Band minimum with Rashba spin–orbit coupling and a Zeeman term, in a square lattice with plane group p4gm

A spin-½ particle in the infinite plane has H = p² + p₁σy − p₂σx + 0.3 σz + V, where p₁ and p₂ are the components of −i∇ along ∇x and across it (on the side of ∇y), and

V = −0.8 C₁ − 0.5 C₂
C₁ = cos 2x + cos 2y
C₂ = sin 3x sin 2y − sin 2x sin 3y

Lengths are in units of a/2π and energies of (2πħ/a)²/2m, for a square of side a. Reciprocal vectors G = (h, j) have integer entries, and |G|² = h² + j². Bound its least energy E₁ over all Bloch vectors.

Bounds are rounded outwards (lower ones down, upper ones up), and squared distances are rounded up. Percentages come from the printed numbers.

Term by term V ≥ −(0.8×2 + 0.5×2) = −2.6, and subdividing the cell proves V ≥ v = −1.79. First bound E₀, the least energy of p² + V, whose eigenfunction is positive and so fully symmetric.

function | t = p² | mean square
f₁ = 1 | 0 | 1
f₂ = cos 2x + cos 2y | 4 | 1
f₃ = sin 2x sin y − sin x sin 2y | 5 | 1/2
f₄ = cos 2x cos 2y | 8 | 1/4
f₅ = sin 3x sin 2y − sin 2x sin 3y | 13 | 1/2
f₆ = cos 4x + cos 4y | 16 | 1
f₇ = sin 4x sin 3y − sin 3x sin 4y | 25 | 1/2
f₈ = sin 5x sin 2y − sin 2x sin 5y | 29 | 1/2

C₁f₁ = f₂
C₂f₁ = f₅
Vf₁ = −0.8 f₂ − 0.5 f₅
C₁f₂ = f₁ + 2 f₄ + (1/2) f₆
C₂f₂ = −(1/2) f₃ − (1/2) f₇ + (1/2) f₈
Vf₂ = −0.8 f₁ + 0.25 f₃ − 1.6 f₄ − 0.4 f₆ + 0.25 f₇ − 0.25 f₈

Orthogonal to f₁ and f₂, p² + V ≥ t + v ≥ 2 − 1.79 = 0.21. So E = −0.17 is a lower bound if the Schur complement of p² + V − E on f₁ and f₂ is nonnegative. Each other function lowers that by at most the product of its couplings over t + v − E, which leaves [[a, b], [b, c]], with
a = 0.17 − 0.125/11.38 ≥ 0.159
c = 4.17 − 0.03125/3.38 − 0.64/6.38 − 0.16/14.38 − 0.03125/23.38 − 0.03125/27.38 ≥ 4.0468
b = −0.8
As a > 0 and ac ≥ b², E₀ ≥ −0.17. From above, f₁ + u f₂ has energy (−1.6 u + 4 u²)/(1 + u²), and u = 0.19 gives E₀ ≤ −0.154. More functions give −0.1670 ≤ E₀ ≤ −0.1669.

Without V the least energy is min [p² − √(p² + 0.09)] = −0.34, so E₁ ≥ −2.130. Multiplying the minimizing spinor plane wave by that eigenfunction gives E₁ ≤ E₀ − 0.34 ≤ −0.506. Completing squares, H = (p₁ + 0.5σy)² + (p₂ − 0.5σx)² − 0.5 + 0.3σz + V. A gauge field, even a matrix one, can't bring the kinetic energy below that of the spinor's modulus, so this diamagnetic inequality gives E₁ ≥ E₀ − 0.5 − 0.3 ≥ −0.967. Or give a share s of p² to the spin terms and the rest to V, and add the two parts' least energies. These rows include the best of s = 0.1, 0.2, …, 0.9:

s | spin part ≥ | lattice part ≥ | E₁ ≥
0.4 | −0.661 | −0.271 | −0.932
0.6 | −0.471 | −0.389 | −0.860
0.8 | −0.385 | −0.659 | −1.044

V's symmetries, with the spin turned to match and time reversed for each reflection, leave 1/8 of the zone, a triangle with corners Γ = (0, 0), X = (1/2, 0) and M = (1/2, 1/2). Keep 218 spinor waves, and use H ≥ p² − |p| − 2.09 on the rest, with |p| ≥ |G| − max |k|, in a Schur complement at energy 0.5, to get a lower matrix. Cut the domain into cells, and let μ be the lower matrix's least eigenvalue at k, which is at most the lowest band there. For any point c, μ − |k − c|² is concave in k, so its least value at the corners bounds the whole cell. With rounded entries, eight triangles give E₁ ≥ −0.553:

corners | μ there | c | squared distance to c | least difference
Γ, (1/4, 0), (1/8, 1/8) | −0.509, −0.530, −0.522 | (0.17, 0.01) | 0.029, 0.007, 0.016 | −0.538
(1/8, 1/8), (1/4, 0), (1/4, 1/4) | −0.522, −0.530, −0.539 | (0.25, 0.14) | 0.016, 0.020, 0.013 | −0.552
(1/4, 0), (3/8, 1/8), (1/4, 1/8) | −0.530, −0.539, −0.533 | (0.33, 0.08) | 0.013, 0.005, 0.009 | −0.544
(1/4, 0), X, (3/8, 1/8) | −0.530, −0.530, −0.539 | (0.38, 0.04) | 0.019, 0.016, 0.008 | −0.549
(1/4, 1/8), (3/8, 1/8), (1/4, 1/4) | −0.533, −0.539, −0.539 | (0.31, 0.19) | 0.008, 0.009, 0.008 | −0.548
(1/4, 1/4), (3/8, 1/8), (1/2, 1/4) | −0.539, −0.539, −0.524 | (0.34, 0.22) | 0.009, 0.011, 0.027 | −0.551
(1/4, 1/4), (1/2, 1/4), M | −0.539, −0.524, −0.485 | (0.34, 0.3) | 0.011, 0.029, 0.066 | −0.553
(3/8, 1/8), X, (1/2, 1/4) | −0.539, −0.530, −0.524 | (0.45, 0.11) | 0.006, 0.015, 0.023 | −0.547

Ritz's value at about (0.285, 0.281), found by the bisection below, gives E₁ ≤ −0.539287. The slack is the distance to the best upper bound, as a share of E₀ − E₁ ≈ 0.372. Now bisect the worst cell repeatedly, each half keeping its parent's bound if that is better. Here the corner values and distances aren't rounded.

method | E₁ ≥ | slack | time
diamagnetic | −0.967 | 115% | –
sharing, s = 0.6 | −0.860 | 86% | –
one triangle | −0.624 | 23% | 66 ms
eight triangles | −0.550 | 2.9% | 0.7 s
30 triangles | −0.5404 | 0.30% | 2.7 s
120 triangles | −0.539295 | 0.0022% | 10 s

So −0.539295 ≤ E₁ ≤ −0.539287. At Γ the band is at least −0.509, so the minimum isn't there. The spin terms gain between 1.09 and 1.10 times what they do without V. At other couplings:

spin–orbit terms times | E₀ − E₁ | without V | a near-best k
0.5 | [0.308, 0.309] | 0.300 | (0, 0)
1 | [0.372, 0.373] | 0.340 | (0.29, 0.28)
1.5 | [0.693, 0.694] | 0.603 | (0.45, 0.44)